Contact forces on a line: energy bounds for ABC with masses 1 : 1 : 4

Particles on a continuous line, at zero total momentum, have H = Σpᵢ²/2mᵢ − Σgᵢⱼ δ(xᵢ − xⱼ), with ħ = 1, masses m_A = 1, m_B = 1 and m_C = 4, and couplings g_AC = 1, g_BC = 1 and g_AB = 1, 2 or 5. Bound the bottom E of the spectrum of ABC, and test its stability.

Bounds given as decimals are rounded outwards (lower ones down, upper ones up), and decimal values of ε down. Percentages come from the printed numbers.

Pairs. If the kinetic energy is shared out as Σaᵢⱼpᵢⱼ², with pᵢⱼ conjugate to xᵢ − xⱼ, each attractive pair contributes at least −g²/4a. With μ the reduced mass, the naive a = 1/(4μ) drops the pairs' overall motion, and Hall and Post's a = (mᵢ + mⱼ)/(2μΣm) does not. Their optimized version also mixes spectators' momenta into each pᵢⱼ (particles are numbered alphabetically). Percentages are gaps to the best upper bound, relative to its size.
For g_AB = 1, the attractive pairs AB, AC and BC get a = (1/2, 5/16, 5/16) and E ≥ −1/2 − 4/5 − 4/5 = −21/10 (50%), or a = (1/3, 25/48, 25/48) and E ≥ −3/4 − 12/25 − 12/25 ≥ −1.710 (22%). With p₁₂ = (p₁ − p₂)/2, p₁₃ = (p₁ − p₃)/2 − (3/14)p₂ and p₂₃ = (p₂ − p₃)/2 − (3/14)p₁, the shares can be a = (0.5370, 0.4537, 0.4537), rounded down, and E ≥ −1.568 (12%).
For g_AB = 2, the attractive pairs AB, AC and BC get a = (1/2, 5/16, 5/16) and E ≥ −2 − 4/5 − 4/5 = −18/5 (51%), or a = (1/3, 25/48, 25/48) and E ≥ −3 − 12/25 − 12/25 = −99/25 (66%). With p₁₂ = (p₁ − p₂)/2, p₁₃ = (p₁ − p₃)/2 − (1/16)p₂ and p₂₃ = (p₂ − p₃)/2 − (1/16)p₁, the shares can be a = (0.7703, 0.3629, 0.3629), rounded down, and E ≥ −2.676 (12%).
For g_AB = 5, the attractive pairs AB, AC and BC get a = (1/2, 5/16, 5/16) and E ≥ −25/2 − 4/5 − 4/5 = −141/10 (76%), or a = (1/3, 25/48, 25/48) and E ≥ −75/4 − 12/25 − 12/25 ≥ −19.710 (145%). With p₁₂ = (p₁ − p₂)/2, p₁₃ = (p₁ − p₃)/2 + (3/14)p₂ and p₂₃ = (p₂ − p₃)/2 + (3/14)p₁, the shares can be a = (0.9583, 0.2552, 0.2552), rounded down, and E ≥ −8.482 (5.6%).

Orderings. Cut space into the orderings of the particles, and split each contact's g into shares y and y′ for the two orderings that meet there. In one ordering, give the particles numbers u that step up by y from left to right. Completing the squares |∂ᵢΨ + 2mᵢuᵢΨ|², with Σmu shifted to 0, absorbs those shares and leaves the energy ε = −2[Σmu² − (Σmu)²/Σm], so E ≥ min ε. One choice is y = g/2. Another is Barta's, 2mᵢuᵢ = −∂ᵢ ln ψ for ψ = exp(−Σκᵢⱼ|xᵢ − xⱼ|) with κ = μg, and then ε is ψ's local energy. Mirror images are counted together.
For g_AB = 1, κ = 1/2 (AB), 4/5 (AC) and 4/5 (BC).
ordering | ε for y = g/2 | 2mu from ψ | its ε
ABC | −7/4 | −13/10, −3/10, 8/5 | −1.210
ACB | −1 | −13/10, 0, 13/10 | −1.690
BAC | −7/4 | −13/10, −3/10, 8/5 | −1.210
Halving is limited by ABC, where u = (0, 1/2, 1) and E ≥ −2[17/4 − (9/2)²/6] = −7/4 (25%). Barta's choice is limited by ACB, and gives E ≥ −1.690 (21%).
For g_AB = 2, κ = 1 (AB), 4/5 (AC) and 4/5 (BC).
ordering | ε for y = g/2 | 2mu from ψ | its ε
ABC | −11/3 | −9/5, 1/5, 8/5 | −49/25
ACB | −1 | −9/5, 0, 9/5 | −81/25
BAC | −11/3 | −9/5, 1/5, 8/5 | −49/25
Halving is limited by ABC, where u = (0, 1, 3/2) and E ≥ −2[10 − 7²/6] = −11/3 (54%). Barta's choice is limited by ACB, and gives E ≥ −81/25 (36%).
For g_AB = 5, κ = 5/2 (AB), 4/5 (AC) and 4/5 (BC).
ordering | ε for y = g/2 | 2mu from ψ | its ε
ABC | −173/12 | −33/10, 17/10, 8/5 | −7.210
ACB | −1 | −33/10, 0, 33/10 | −10.890
BAC | −173/12 | −33/10, 17/10, 8/5 | −7.210
Halving is limited by ABC, where u = (0, 5/2, 3) and E ≥ −2[169/4 − (29/2)²/6] = −173/12 (79%). Barta's choice is limited by ACB, and gives E ≥ −10.890 (36%).

Best shares. Maximizing min ε, with y + y′ ≥ g at each contact, is a convex problem, whose solution is rounded here. The last column compares its multipliers with the orderings' probabilities in the best one-term trial state, each rounded so that they add up to 1. For g_AB = 1:
ordering | y | ε | probability
ABC | 0.5, 0.408 | −1.405 | 0.287 / 0.302
ACB | 0.592, 0.592 | −1.402 | 0.426 / 0.396
BAC | 0.5, 0.408 | −1.405 | 0.287 / 0.302
So E ≥ −1.405, and with six decimals in y, E ≥ −1.4035 (0.31%, 0.05 s).
For g_AB = 2:
ordering | y | ε | probability
ABC | 1, 0.225 | −2.402 | 0.308 / 0.334
ACB | 0.775, 0.775 | −2.403 | 0.384 / 0.333
BAC | 1, 0.225 | −2.402 | 0.308 / 0.333
So E ≥ −2.403, and with six decimals in y, E ≥ −2.402 (0.80%, 0.01 s).
For g_AB = 5:
ordering | y | ε | probability
ABC | 2.5, −0.42 | −8.088 | 0.360 / 0.384
ACB | 1.42, 1.42 | −8.066 | 0.280 / 0.232
BAC | 2.5, −0.42 | −8.088 | 0.360 / 0.384
So E ≥ −8.088, and with six decimals in y, E ≥ −8.082 (0.62%, 0.01 s).

Upper bounds. The state exp(−Σ c × gap between neighbours) is continuous if each rate c depends only on the two groups that the gap separates, and an ordering then has weight Π1/c, as does its mirror image.
For g_AB = 1, ψ has c = 13/10 (A|BC), 13/10 (B|AC) and 8/5 (C|AB), and the weighted mean of its unrounded ε gives E ≤ −39/28. Rates (1.3, 1.3, 1.7) give −1.3959, and a sum of six such terms gives −1.3992 (0.6 s).
For g_AB = 2, ψ has c = 9/5 (A|BC), 9/5 (B|AC) and 8/5 (C|AB), and the weighted mean of its ε gives E ≤ −153/65. Rates (1.8, 1.8, 1.8) give −2.370, and a sum of six such terms gives −2.383 (0.8 s).
For g_AB = 5, ψ has c = 33/10 (A|BC), 33/10 (B|AC) and 8/5 (C|AB), and the weighted mean of its unrounded ε gives E ≤ −7.928. Rates (3.3, 3.3, 2) give −7.989, and a sum of six such terms gives −8.032 (0.9 s).

Result. The same method bounds the fragments, whose energies are the break-up thresholds. For g_AB = 1, −1.4035 ≤ E ≤ −1.3992. The thresholds obey E(AC) ≥ −2/5, E(BC) ≥ −2/5 and E(AB) ≥ −1/4, so ABC is stable by at least 0.99. For g_AB = 2, −2.402 ≤ E ≤ −2.383. The thresholds obey E(AB) ≥ −1, E(AC) ≥ −2/5 and E(BC) ≥ −2/5, so ABC is stable by at least 1.3. For g_AB = 5, −8.082 ≤ E ≤ −8.032. The thresholds obey E(AB) ≥ −25/4, E(AC) ≥ −2/5 and E(BC) ≥ −2/5, so ABC is stable by at least 1.7.